Is there a gap in a chain of 3 species with biased exchange?

Each site of an infinite chain has the states |0⟩, |1⟩, |2⟩, and H = Σhᵢ, where hᵢ acts on 2 consecutive sites as P₁ + P₂ + P₃, with orthogonal projectors on
P₁: |01⟩ − 3|10⟩
P₂: 2|02⟩ − |20⟩
P₃: 2|12⟩ − 3|21⟩
Bound Δ, the infimum of the positive spectrum over all finite defects and domain walls between zero-energy states.

All bounds are rounded outwards (lower ones down, upper ones up).

The moves conserve the counts N(1) and N(2). Up to period 3, the repeating patterns on which no term acts are 0, 1 and 2.

Upper bounds. H maps a finite defect in such patterns only to other shapes and positions of it, and any positive level among these is at least Δ (z is the Bloch phase per step, tried at ±1). A search of hundreds of defects for low levels gave these examples:
- …000 1 000… only hops, in steps of 1. On it 10H = 10 − 3z − 3z⁻¹. At z = 1 this is 2/5.
- …000 2 000… only hops, in steps of 1. On it 5H = 5 − 2z − 2z⁻¹. At z = 1 this is 1/5.
- …111 2 111… only hops, in steps of 1. On it 13H = 13 − 6z − 6z⁻¹. At z = 1 this is 1/13.
- …222 00 111… reaches more than 1000 shapes. Keeping 3, 10, 40, 200, 1000 of them, always adding the narrowest neighbour (widths up to 3, 4, 5, 7, 8), and minimizing ⟨H²⟩/⟨H⟩, which ignores zero modes, gives Δ ≤ 0.681, 0.307, 0.125, 0.0376, 0.0257.

On 3 sites, h₁+h₂ splits the strings on which it acts into connected classes:
001 010 100 (and 1 more with this spectrum): [[1,−3,0], [−3,10,−3], [0,−3,9]]/10, eigenvalues 0, 7/10, 13/10
002 020 200 (and 1 more with this spectrum): [[4,−2,0], [−2,5,−2], [0,−2,1]]/5, eigenvalues 0, 3/5, 7/5
012 021 102 120 201 210: [[53,−60,−39,0,0,0], [−60,194,0,0,−52,0], [−39,0,221,−52,0,0], [0,0,−52,66,0,−60], [0,−52,0,0,39,−39], [0,0,0,−60,−39,207]]/130, characteristic polynomial x(x − 2)(325x² − 650x + 161)², eigenvalues 0, (65 − 2√533)/65 (×2), (65 + 2√533)/65 (×2), 2
112 121 211 (and 1 more with this spectrum): [[4,−6,0], [−6,13,−6], [0,−6,9]]/13, eigenvalues 0, 7/13, 19/13

Lower bounds. Let εₘ be the least nonzero level of m consecutive terms with open ends. Terms more than 1 apart commute, so their products are ≥ 0, and ‖h‖ ≤ 1. Squaring the block and adding its translates, as Knabe did, then gives Δ ≥ (mεₘ − 1)/(m − 1), which no length below makes positive. A semidefinite program also looks for a γ for which H² − γH splits into positive m-term pieces and positive distant products, so Δ ≥ γ.
m | largest matrix | εₘ ≥ | in the class of | unknowns in the program | γ | seconds
2 | 6 | 0.2896 | 012 | 3 | fails (≈ −0.42) | 0.01
3 | 12 | 0.1202 | 0122 | 33 | fails (≈ −0.13) | 0.03
4 | 30 | 0.0640 | 01222 | 279 | fails (≈ −0.060) | 0.1
5 | 90 | 0.0332 | 001222 | 2205 | fails (≈ −0.037) | 3
6 | 210 | 0.0163 | 0012222 | – | not run | 0.2

So Δ ≤ 0.0257, and none of these lower bounds is positive.